Making a bootstrap see the offset charge of two capacitively coupled Josephson junctions

Superconducting islands 1 and 2 and the ground, 0, are joined by the junctions 1–0 and 1–2. A junction of the default area, 1, has capacitance C and Josephson energy 0.5, in units of e²/2C. A further capacitance C joins 2–0. H = 4(n − g)ᵀc⁻¹(n − g) + V, where c is the capacitance matrix in units of C, nⱼ = −i ∂/∂φⱼ counts Cooper pairs, with no cut-off, the offset charges are g = (0.4, 0.5), and
  V = −0.5 cos φ₁ − 0.5 cos(φ₁ − φ₂).
Bound the ground energy E₀.

Bounds, including those on the charging energy, ε and the shift, are rounded outwards (lower ones down, upper ones up). Gaps and percentages come from the printed numbers.

Here c = [2, −1; −1, 2], so the charging energy at g = 0 is (8n₁² + 8n₁n₂ + 8n₂²)/3. With the offsets it is (200n₁² + 200n₁n₂ + 200n₂² − 260n₁ − 280n₂ + 122)/75. With uⱼ = exp(iφⱼ), n − g has the same commutators as n, so squares alone can't prove more than the ground energy at g = 0. But charges are integers, which makes each of these products P nonnegative:
  n₁(n₁ − 1), n₂(n₂ − 1), (n₁ + n₂)(n₁ + n₂ − 1), (n₁ − n₂)(n₁ − n₂ + 1)

Subtracting
  0.6n₁(n₁ − 1) + 1.4n₂(n₂ − 1)
leaves the charging energy (155n₁² + 200n₁n₂ + 95n₂² − 215n₁ − 175n₂ + 122)/75, which is at least 0.4885 for all real n. Its offset can only raise the energy, so E₀ ≥ 0.4885 + min ε, where ε is the local energy of any exp F under (31n₁² + 40n₁n₂ + 19n₂²)/15 + V. Take
  F = 0.2 cos φ₁ + 0.4 cos(φ₁ − φ₂)
  ∂₁F = −0.2 sin φ₁ − 0.4 sin(φ₁ − φ₂)
  ∂₂F = 0.4 sin(φ₁ − φ₂)
  ε = (−71 − 65 cos φ₁ − 44 cos φ₂ + 31 cos 2φ₁ − 175 cos(φ₁ − φ₂) + 44 cos(2φ₁ − φ₂) + 40 cos(2φ₁ − 2φ₂))/750
A sum of squares proves ε ≥ −0.4, so E₀ ≥ 0.0885. With more harmonics,
  F = 0.21 cos φ₁ + 0.07 cos φ₂ − 0.01 cos 2φ₁ + 0.58 cos(φ₁ − φ₂) − 0.01 cos(2φ₁ − φ₂) − 0.03 cos(2φ₁ − 2φ₂)
  ε = (−48789 − 13948 cos φ₁ − 616 cos φ₂ − 11423 cos 2φ₁ + 8432 cos(φ₁ + φ₂) − 31156 cos(φ₁ − φ₂) + 667 cos 2φ₂ − 2604 cos 3φ₁ − 560 cos(2φ₁ + φ₂) + 14672 cos(2φ₁ − φ₂) + 1960 cos(φ₁ − 2φ₂) + 124 cos 4φ₁ − 4316 cos(3φ₁ − φ₂) + 9934 cos(2φ₁ − 2φ₂) + 168 cos(4φ₁ − φ₂) − 5208 cos(3φ₁ − 2φ₂) + 84 cos(2φ₁ − 3φ₂) + 327 cos(4φ₁ − 2φ₂) − 6960 cos(3φ₁ − 3φ₂) + 252 cos(4φ₁ − 3φ₂) + 360 cos(4φ₁ − 4φ₂))/300000
Now ε ≥ −0.3, so E₀ ≥ 0.1885. On the charge states (−1, 1), (0, 0), (0, 1), (1, 0), (1, 1),
  H = [302/75, −0.25, −0.25, 0, 0; −0.25, 122/75, 0, −0.25, 0; −0.25, 0, 0.56, −0.25, −0.25; 0, −0.25, −0.25, 62/75, 0; 0, 0, −0.25, 0, 182/75],
and the vector (0.08, 0.13, 1, 0.61, 0.12) gives E₀ ≤ 0.359.

Level L imposes ⟨O†O⟩ ≥ 0 on products of up to L of V's exponentials, or up to L − 1 and one charge, and ⟨O†PO⟩ ≥ 0 on products of up to L − 1. The duals are checked exactly. The gap is the distance to the best upper bound, relative to the shift E₀(g) − E₀(0) ≈ 0.435.

L | free moments | lower bound without P | with P | gap | seconds
1 | 15 | −0.18 | 0.16 | 0.42 | 0.03
2 | 67 | −0.0937 | 0.3383 | 0.0088 | 0.2
3 | 167 | −0.092852 | 0.342052 | 1.5×10⁻⁴ | 2
4 | 315 | −0.0928468 | 0.3421152 | 6.2×10⁻⁶ | 20

A trial state with all |nⱼ| ≤ 15 gives E₀ ≤ 0.3421179. At g = 0, the last bound without P and a similar trial state put E₀(0) in [−0.0928468, −0.0928467], so the shift lies in [0.4349619, 0.4349647]. At level 2 the heaviest term with P is about 1.1 O†PO, with P = n₂(n₂ − 1) and O ≈ 1 − 0.1u₁ + 0.2u₁⁻¹ − 0.1u₁⁻¹u₂, rounded to tenths and without any smaller terms.

kept at level 2 (selected cases) | lower bound | part of the full gain
no P | −0.0937 | 0%
only ⟨P⟩ ≥ 0 | 0.2692 | 84.0%
only single islands' P | 0.3238 | 96.6%
only P = n₁(n₁ − 1) | 0.1656 | 60.0%
only P = n₂(n₂ − 1) | 0.2795 | 86.4%
only P = (n₁ + n₂)(n₁ + n₂ − 1) | −0.0749 | 4.4%
everything | 0.3383 | 100%

The last optimum without P has ⟨n⟩ = g, and its least ⟨P⟩ is ⟨n₂(n₂ − 1)⟩ = −0.23, which no integer charge allows.

As the first offset varies:

g₁ | E₀, from level 2 and a trial state
0 | [0.4609, 0.4709]
0.1 | [0.4136, 0.4199]
0.2 | [0.3592, 0.3644]
0.3 | [0.3362, 0.3407]